Weighted clusters for the transverse-field Ising ferromagnet on the pendant-spin PtS net, J = (−1, −1, −1), h = 2

Spins 1/2 with Pauli matrices X, Y, Z sit on the infinite PtS net with one extra site hanging from every site. Its 3D cell has eight sites (A1, A2, B1, B2, C1, C2, D1, D2), and B1(0,1,0) is B1 shifted by (0,1,0) cells. Each cell's twelve bonds form three symmetry classes:
class 1, J₁ = −1: A1–B1, A1–B1(0,1,0), A1–B2, A1–B2(0,1,0), A2–B1, A2–B1(1,0,0), A2–B2(0,0,−1), A2–B2(1,0,−1) (making a connected net)
class 2, J₂ = −1: A1–C2, A2–C1 (to the pendant sites, making dimers)
class 3, J₃ = −1: B1–D1, B2–D2 (to the pendant sites, making dimers)
H = Σ J ZᵢZⱼ − h Σ Xᵢ counts each bond once, with h = 2. Bound the ground-state energy per site, e.

Bounds are rounded outwards (lower ones down, upper ones up). Gaps and percentages come from the printed numbers.

Let z₁, z₂, z₃ be the means of ⟨ZZ⟩ over each class and x(A), x(B), x(C), x(D) those of ⟨X⟩ over each letter's sites. Then e = −z₁ − 0.25 z₂ − 0.25 z₃ − 0.5 x(A) − 0.5 x(B) − 0.5 x(C) − 0.5 x(D). A site's X term anticommutes with its half of its bonds, of norm 2.5 at an A site, 2.5 at a B site, 0.5 at a C site and 0.5 at a D site. Their squares add, so e ≥ −(1/4)√(2² + 2.5²) − (1/4)√(2² + 2.5²) − (1/4)√(2² + 0.5²) − (1/4)√(2² + 0.5²) ≥ −2.6316.

Any state bounds e from above. These repeat a unit along the given cell vectors, perhaps with commuting or disjoint gates on top, so that interval arithmetic can evaluate them on the infinite lattice.
optimized unit | repeated by | e ≤
eight unentangled spins | (1,0,0) (0,1,0) (0,0,1) | −2.3426
eight spins with 12 commuting gates exp(−iθSᶻSᶻ), one a bond, in local axes | (1,0,0) (0,1,0) (0,0,1) | −2.3534
one 16-site cluster | (1,1,0) (1,0,−1) (1,−1,0) | −2.3522
one 16-site cluster joined by two 4-site gates | (1,1,0) (1,−1,0) (0,0,1) | −2.3540

For Anderson's cluster bound, spread one cell's total couplings, −8 for z₁, −2 for z₂, −2 for z₃, −4 for x(A), −4 for x(B), −4 for x(C) and −4 for x(D), over the matching terms in a cluster, to make an operator W. Averaged over its symmetry copies, ⟨W⟩ = 8e in the ground state, so e ≥ λ/8 for its lowest eigenvalue λ. The weights can be tuned, and other terms added with weights that cancel over equivalent places, since neither changes that average. These are five of 29 clusters tried with tuned weights, each the best trade-off of bound and simplicity in its size range, except III, picked as a weaker contrast:
I, a class-1 bond with four of its eight neighbours: A1, B1, B2, A1(0,−1,0), C2, D1
II, a class-1 bond with six of its eight neighbours: A1, B1, C2, D1, A1(0,−1,0), B1(0,1,0), A2, A2(−1,0,0)
III, a class-1 square with four of its twelve neighbours: A1, B1, A1(0,−1,0), B2, D1, D2, C2, C2(0,−1,0)
IV, a class-1 square with seven of its twelve neighbours: A1, B1, A1(0,−1,0), B2, D1, C2, C2(0,−1,0), A2, A2(−1,0,0), B1(0,1,0), B1(0,−1,0)
V, a class-1 square with eight of its twelve neighbours and two further sites: A1, B1, A1(0,−1,0), B2, D1, D2, C2, C2(0,−1,0), A2, A2(−1,0,0), A2(0,0,1), A2(−1,0,1), B1(0,0,1), B2(0,0,−1)

The table has certified lower bounds on e, with the number of free weights in brackets. The gap is from a row's best bound to the best trial state's energy, relative to that energy's magnitude, 2.3540.
cluster | sites | bonds by class | equal weights | tuned weights | added pair terms | added three-site terms | gap | seconds
I | 6 | 4+1+1 | −2.4035 | −2.3952 (5) | −2.3943 (17) | −2.3942 (67) | 1.7% | 0.2
II | 8 | 5+1+1 | −2.4286 | −2.3711 (6) | −2.3674 (27) | −2.3671 (96) | 0.56% | 2
III | 8 | 4+2+2 | −2.3929 | none free | none free | none free | 1.7% | <0.1
IV | 11 | 8+2+1 | −2.4267 | −2.3624 (6) | −2.3601 (24) | −2.3599 (93) | 0.25% | 16
V | 14 | 12+2+2 | −2.3847 | −2.3605 (4) | −2.3588 (23) | not run | 0.20% | 22
On V, tuned weights close 79% of the gap from −2.3847 and added pair terms 5.5%.

Number the sites of IV from 1 to 11. Each row's terms share its weight evenly.
for | terms | equal weight | mean in a ground state of that W | tuned weight
z₁ | 1–2, 2–3 | −2 | 0.834 | −3.8
z₁ | 1–4, 3–4 | −2 | 0.777 | −1.1
z₁ | 1–10, 3–11 | −2 | 0.621 | −0.9
z₁ | 2–8, 2–9 | −2 | 0.640 | −2.2
z₂ | 1–6, 3–7 | −2 | 0.403 | −2
z₃ | 2–5 | −2 | 0.425 | −2
x(A) | 1, 3 | −2 | 0.420 | −3
x(A) | 8, 9 | −2 | 0.752 | −1
x(B) | 2 | −1 | 0.344 | −3.1
x(B) | 4 | −1 | 0.534 | −0.5
x(B) | 10, 11 | −2 | 0.764 | −0.4
x(C) | 6, 7 | −4 | 0.911 | −4
x(D) | 5 | −4 | 0.903 | −4
Equal weights let z₁ be 0.621 on 1–10 but 0.834 on the equivalent 1–2. Tuning gives these two terms the weights −0.45 and −1.9, and both means become 0.736 in a mixture of the tuned W's lowest states. With these rounded weights, interval Cholesky factorization proves W ≥ −18.8999, so e ≥ −2.3625. The table's −2.3624 comes from a separate certificate, with the weights tuned to seven decimals.

That optimum still tells apart operators that the lattice makes equivalent. Added terms equalize the set below, the best of up to four tried, using three of the 18 further free weights.
added terms | mean beforehand | weight
Y₁Y₂, Y₂Y₃ | −0.089 | −0.91
Y₁Y₄, Y₃Y₄ | −0.067 | 0.32
Y₁Y₁₀, Y₃Y₁₁ | −0.067 | 0.14
Y₂Y₈, Y₂Y₉ | −0.070 | 0.45
The 13 earlier weights are now −5.96, −0.25, −0.77, −1.02, −2, −2, −3.58, −0.42, −3.62, −0.09, −0.29, −4, −4. With this rounding, W ≥ −18.8883, so e ≥ −2.3611, a gain of 0.0014. The table's −2.3601 comes from a separate certificate, with all 24 free weights tuned to seven decimals.

The best lower bound is the table's entry for V with added pair terms, whose certificate isn't printed. So −2.3588 ≤ e ≤ −2.3540, which is 0.0114 to 0.0162 below the unentangled state's −2.3426. Quantum Monte Carlo on 1152 sites at temperature 1/10 gives an uncertified −2.3542 ± 0.0005.
uncertified mean | optimum of cluster V | best trial state | difference × coefficient in e
z₁ | 0.7453 | 0.7679 | −0.0226
z₂ | 0.3735 | 0.3801 | −0.0017
z₃ | 0.3736 | 0.3801 | −0.0016
x(A) | 0.5124 | 0.4802 | 0.0161
x(B) | 0.5029 | 0.4802 | 0.0114
x(C) | 0.9191 | 0.9159 | 0.0016
x(D) | 0.9189 | 0.9159 | 0.0015
The last column adds up to 0.0047, which differs from cluster V's gap of 0.0048 owing to rounding.

Retuning cluster IV, without added terms, at other values of h gives these bounds, beside some of its uncertified means:
h | e ≥ | x(A) | x(B) | x(C) | x(D)
0.5 | −1.5720 | 0.10 | 0.10 | 0.45 | 0.45
1 | −1.7621 | 0.22 | 0.22 | 0.72 | 0.72
1.5 | −2.0318 | 0.36 | 0.35 | 0.85 | 0.85
2.5 | −2.7502 | 0.71 | 0.69 | 0.96 | 0.96
3 | −3.1848 | 0.84 | 0.82 | 0.98 | 0.98
4 | −4.1219 | 0.93 | 0.93 | 0.99 | 0.99
Used as a trial state at another h, the original ground state has energy e + (−0.25 x(A) − 0.25 x(B) − 0.25 x(C) − 0.25 x(D))(h − 2), which can't be below that row's bound. Since e ≤ −2.3540, h = 2.5 gives 0.25 x(A) + 0.25 x(B) + 0.25 x(C) + 0.25 x(D) ≤ (−2.7502 + 2.3540)/(−0.5) ≤ 0.793 and h = 1.5 gives 0.25 x(A) + 0.25 x(B) + 0.25 x(C) + 0.25 x(D) ≥ (−2.0318 + 2.3540)/0.5 ≥ 0.644.